Moment hierarchy for the transverse-field Ising antiferromagnet on a bond-depleted triangular lattice, J = (1, 1, 1, 1), h = 1.5

Spins 1/2 with Pauli matrices X, Y, Z sit on an infinite triangular lattice with 2/9 of its bonds removed. Its 2D cell has three sites (A1, A2, B), and A1(1,0) is A1 shifted by (1,0) cells. Each cell's seven bonds form four symmetry classes:
class 1, J₁ = 1: A1–A1(1,0), A2–A2(1,0) (making chains)
class 2, J₂ = 1: A1–A2(0,−1) (making dimers)
class 3, J₃ = 1: A1–B(−1,0), A2–B(1,0) (making three-site paths)
class 4, J₄ = 1: A1–B, A2–B (making three-site paths)
H = Σ J ZᵢZⱼ − h Σ Xᵢ counts each bond once, with h = 1.5. Bound the ground-state energy per site, e.

Bounds and proved ranges are rounded outwards (lower ends down, upper ends up), and a tiny safety margin can shift even round values. Gaps and percentages come from the printed numbers.

Let z₁, z₂, z₃, z₄ be the means of ⟨ZZ⟩ over each class and x(A), x(B) those of ⟨X⟩ over each letter's sites. Then e = (2/3)z₁ + (1/3)z₂ + (2/3)z₃ + (2/3)z₄ − x(A) − 0.5 x(B). Squares give a first bound. Products are symmetrized, so that anticommuting strings cancel, and a string outside H is bounded by ±1.
Call A1 site 0 and A1(1,0), A1(−1,0), A2(0,−1), B(−1,0), B sites 1 to 5, with T₁ = Z₀Z₁+Z₀Z₂, T₂ = Z₀Z₃, T₃ = Z₀Z₄, T₄ = Z₀Z₅ and T₅ = X₀. For V = −1.55 − 0.29 T₁ − 0.34 T₂ − 0.25 T₃ − 0.25 T₄ + T₅,
  0 ≤ V² = 2.4025 + 0.899 T₁ + 1.054 T₂ + 0.775 T₃ + 0.775 T₄ − 3.1 T₅ + 0.0841 T₁² + 0.1972 T₁T₂ + 0.145 T₁T₃ + 0.145 T₁T₄ − 0.58 T₁T₅ + 0.1156 T₂² + 0.17 T₂T₃ + 0.17 T₂T₄ − 0.68 T₂T₅ + 0.0625 T₃² + 0.125 T₃T₄ − 0.5 T₃T₅ + 0.0625 T₄² − 0.5 T₄T₅ + T₅².
On average T₁ = 2z₁, T₂ = z₂, T₃ = z₃, T₄ = z₄, T₅ = x(A), T₁² ≤ 4, T₁T₂ ≤ 2, T₁T₃ ≤ 1 + z₄, T₁T₄ ≤ 1 + z₃, T₁T₅ = 0, T₂² = 1, T₂T₃ ≤ 1, T₂T₄ ≤ 1, T₂T₅ = 0, T₃² = 1, T₃T₄ ≤ 1, T₃T₅ = 0, T₄² = 1, T₄T₅ = 0 and T₅² = 1, so 1.798 z₁ + 1.054 z₂ + 0.92 z₃ + 0.92 z₄ − 3.1 x(A) ≥ −5.1289.
Call B site 0 and A1(1,0), A2(−1,0), A1, A2 sites 1 to 4, with T₁ = Z₀Z₁+Z₀Z₂, T₂ = Z₀Z₃+Z₀Z₄ and T₃ = X₀. For V = −1.47 − 0.35 T₁ − 0.35 T₂ + T₃,
  0 ≤ V² = 2.1609 + 1.029 T₁ + 1.029 T₂ − 2.94 T₃ + 0.1225 T₁² + 0.245 T₁T₂ − 0.7 T₁T₃ + 0.1225 T₂² − 0.7 T₂T₃ + T₃².
On average T₁ = 2z₃, T₂ = 2z₄, T₃ = x(B), T₁² ≤ 4, T₁T₂ ≤ 2 + 2z₁, T₁T₃ = 0, T₂² ≤ 4, T₂T₃ = 0 and T₃² = 1, so 0.49 z₁ + 2.058 z₃ + 2.058 z₄ − 2.94 x(B) ≥ −4.6309.
Multiplying by 10/31 and 0.1701 and adding gives e ≥ −2.4422 + R, with the remainder R = 0.00332 z₁ − 0.00667 z₂ + 0.01983 z₃ + 0.01983 z₄ + 0.0001 x(B) (rounded away from zero). Since z₁ ≥ −1, z₂ ≤ 1, z₃ ≥ −1, z₄ ≥ −1 and x(B) ≥ −1, R ≥ −0.04975. So e ≥ −2.4920.

Any state bounds e from above. These repeat a unit along the given cell vectors, perhaps with commuting or disjoint gates on top, so that interval arithmetic can evaluate them on the infinite lattice.
optimized unit | repeated by | e ≤
six unentangled spins | (2,0) (0,1) | −1.75 + 10⁻⁶
six spins with 14 commuting gates exp(−iθSᶻSᶻ), one a bond, in local axes | (2,0) (0,1) | −1.8041
one 12-site cluster | (2,1) (2,−1) | −1.7958
one 12-site cluster joined by two 4-site gates | (4,0) (1,−1) | −1.8113

The matrix ⟨P†Q⟩ over any list of operators is positive semidefinite in every state. A ground state averaged over symmetries keeps its energy, so entries can be equated under translations and 2 point operations, and many vanish or coincide by spin symmetries and time reversal. Optimizing over the remaining entries, or moments, is a semidefinite program, whose dual certificate is verified in interval arithmetic. Lists are centred on A1 and B, with 1 included, and reach is the sum of an operator's sites' distances from the centre, in bonds. For example, with A1, A1(1,0), A2(0,−1), B(−1,0) as sites 0 to 3, the matrix's real part includes
P \ Q | Z₀ | Z₁ | Z₂ | Z₃ | iY₀
Z₀ | 1 | z₁ | z₂ | z₃ | x(A)
Z₁ | z₁ | 1 | ⟨Z₁Z₂⟩ | ⟨Z₁Z₃⟩ | 0
Z₂ | z₂ | ⟨Z₁Z₂⟩ | 1 | ⟨Z₂Z₃⟩ | 0
Z₃ | z₃ | ⟨Z₁Z₃⟩ | ⟨Z₂Z₃⟩ | 1 | 0
iY₀ | x(A) | 0 | 0 | 0 | 1

rung | operators added (how many at each centre) | moments | e ≥ | relative gap to −1.8113 | seconds
1 | X, Y, Z to reach 1 (18+15); H's own bond strings to reach 1 (5+4) | 70 | −1.9475 | 7.5% | <0.1
2 | X, Y, Z to reach 2 (51+45); H's own bond strings to reach 4 (29+24) | 462 | −1.9103 | 5.5% | 0.1
3 | other Pauli strings on bonds to reach 2 (56+48) | 1235 | −1.8602 | 2.7% | 0.8
4 | X, Y, Z to reach 5 (243+237); H's own bond strings to reach 6 (62+56) | 4448 | −1.8518 | 2.2% | 28

Starting from rung 3's −1.8602, each group of operators is either dropped or extended by one shell, and the extensions' gains were used to choose rung 4:
operators | e ≥ if dropped | next reach (how many) | moments | e ≥ if extended
X, Y, Z | −1.8955 | 3 (99+93) | 1895 | −1.8548
H's own bond strings | −1.8723 | 5 (50+48) | 1649 | −1.8600
other Pauli strings on bonds | −1.9103 | 3 (168+144) | 3199 | −1.8527
Dropping other Pauli strings on bonds costs most, 0.0501 or 102% of that rung's gap. Of the extensions that were run, that of other Pauli strings on bonds gains most, 0.0075 or 15% of that rung's gap.

Rung 4 raises the −2.4920 worked out above to −1.8518, with a separate certificate that isn't printed. So −1.8518 ≤ e ≤ −1.8113, which is 0.0613 to 0.1018 below the unentangled state's −1.75. Diagonalizing 12 sites with periods (2,1) (2,−1) gives an uncertified −1.8318. Minimizing and maximizing a mean under rung 3 and e ≤ −1.8113 bounds it too.
symmetry-averaged mean | rung 4, uncertified | best trial state | proved range
z₁ | −0.418 | −0.517 | −0.769 to 0.024
z₂ | −0.540 | −0.554 | −0.810 to −0.185
z₃ | −0.175 | −0.110 | not run
z₄ | −0.175 | −0.110 | not run
x(A) | 0.713 | 0.664 | not run
x(B) | 0.891 | 0.943 | 0.645 to 0.995
ZZ on A1–A2(−1,−1) (2 steps) | 0.389 | not run | −0.170 to 0.776
ZZ on A1–A2(−1,0) (2 steps) | 0.092 | not run | −0.741 to 0.779
ZZ on A1–A2(−2,−1) (3 steps) | −0.288 | not run | −0.798 to 0.512
ZZ on A1–B(−1,−1) (3 steps) | −0.045 | not run | not run
ZZ on A1–B(−2,−1) (4 steps) | 0.024 | not run | not run

At other values of h, rung 3 and a state with commuting gates, its repeating unit and angles chosen afresh for each row, give these bounds, beside some of the rung's uncertified means:
h | e ≥ | e ≤ | relative gap | x(A) | x(B) | ZZ on A1–A2(−1,−1)
0 | −1.0001 | −0.9999 | 0.020% | 0.00 | 0.00 | 0.36
0.5 | −1.2103 | −1.2010 | 0.77% | 0.29 | 0.94 | 0.86
1 | −1.5013 | −1.4686 | 2.2% | 0.53 | 0.90 | 0.61
2 | −2.2717 | −2.2194 | 2.4% | 0.84 | 0.91 | 0.22
2.5 | −2.7170 | −2.6865 | 1.1% | 0.90 | 0.94 | 0.14
3.5 | −3.6555 | −3.6428 | 0.35% | 0.95 | 0.97 | 0.06